A particle in a convex triangle

The vertices are A(0, 0), B(5, 1) and C(3, 2). Bound the lowest eigenvalue λ of the continuum −∇² with hard walls.

Bounds are rounded outwards (lower ones down, upper ones up), and mean energies are rounded up. Gaps and errors come from the printed bounds.

Each side has a linear function d that vanishes on it, and a point's distance from it is d/|∇d|.

side | function | length | value at (3, 5/4) | length/distance
AB | d₁ = 5y − x | √26 | 13/4 | 8
BC | d₂ = 7 − x − 2y | √5 | 3/2 | 10/3
CA | d₃ = 2x − 3y | √13 | 9/4 | 52/9

The area is S = 3.5, the perimeter P = 10.9406, and the last column adds up to Q = 17.111. As d₁ + d₂ + d₃ = 7, the inradius is R ≤ 7/(√26 + √5 + √13) ≤ 0.6399. With j = 2.4048255… the first zero of J₀, the classical inequalities for convex regions give:

name | inequality | bound
Hersch | λ ≥ (π/2R)² | 6.025
Makai | λ ≥ (πP/4S)² | 6.027
Faber–Krahn | λ ≥ πj²/S | 5.190
Pólya–Szegő | λ ≤ j²Q/2S | 14.14
Pólya | λ ≤ (πP/2S)² | 24.11

Next, |∇ψ|² = (∂yψ)² + (∂xψ)². The longest chords in these directions are (7/5)×(0, 1) (between C and (3, 3/5)) and (7/2)×(1, 0) (between B and (3/2, 1)). On a chord t×v, the squared derivative along v costs at least π²/t², so λ ≥ π²(25/49 + 4/49) ≥ 5.841.

Barta's bound is the infimum of −∇²φ/φ for a positive φ. With φ = d₁ d₂^0.5 d₃^0.8 that ratio is

1.25/d₂² + 2.08/d₃² + 9/(d₁d₂) + 27.2/(d₁d₃) − 3.2/(d₂d₃).

Exact Bernstein coefficients on 34 triangles show it to be at least 5.54. At (3, 1.3), where d = (3.5, 1.4, 2.1), it is 5.558. This bound is below Makai's.

Crouzeix–Raviart elements prove λ₂ ≥ 15.3, so Temple's bound is mean − variance/(15.3 − mean). The trial states are d₁d₂d₃ times a polynomial. The mean energy and variance below belong to the polynomial that is best for Temple, and Rayleigh's upper bound has its own.

degree | terms | mean | variance | Temple | Rayleigh | gap/Rayleigh | time
0 | 1 | 12.58 | 146 | no bound | 12.58 | – | 9 ms
1 | 3 | 10.56 | 50.8 | no bound | 10.47 | – | 8 ms
2 | 6 | 10.213 | 20.03 | 6.275 | 9.813 | 36% | 10 ms
4 | 15 | 9.5909 | 4.59 | 8.786 | 9.358 | 6.1% | 20 ms
6 | 28 | 9.474 | 2.06 | 9.120 | 9.304 | 2.0% | 30 ms
8 | 45 | 9.638 | 2.48 | 9.199 | 9.30020 | 1.1% | 40 ms

Lehmann–Goerisch with 506 quintic finite-element functions gives 9.299682 ≤ λ ≤ 9.299688. Measured from the latter, Temple's error at degree 8 is about 200 times Rayleigh's. At C, with 119.7°, ψ grows as r^1.50, but these polynomials as r².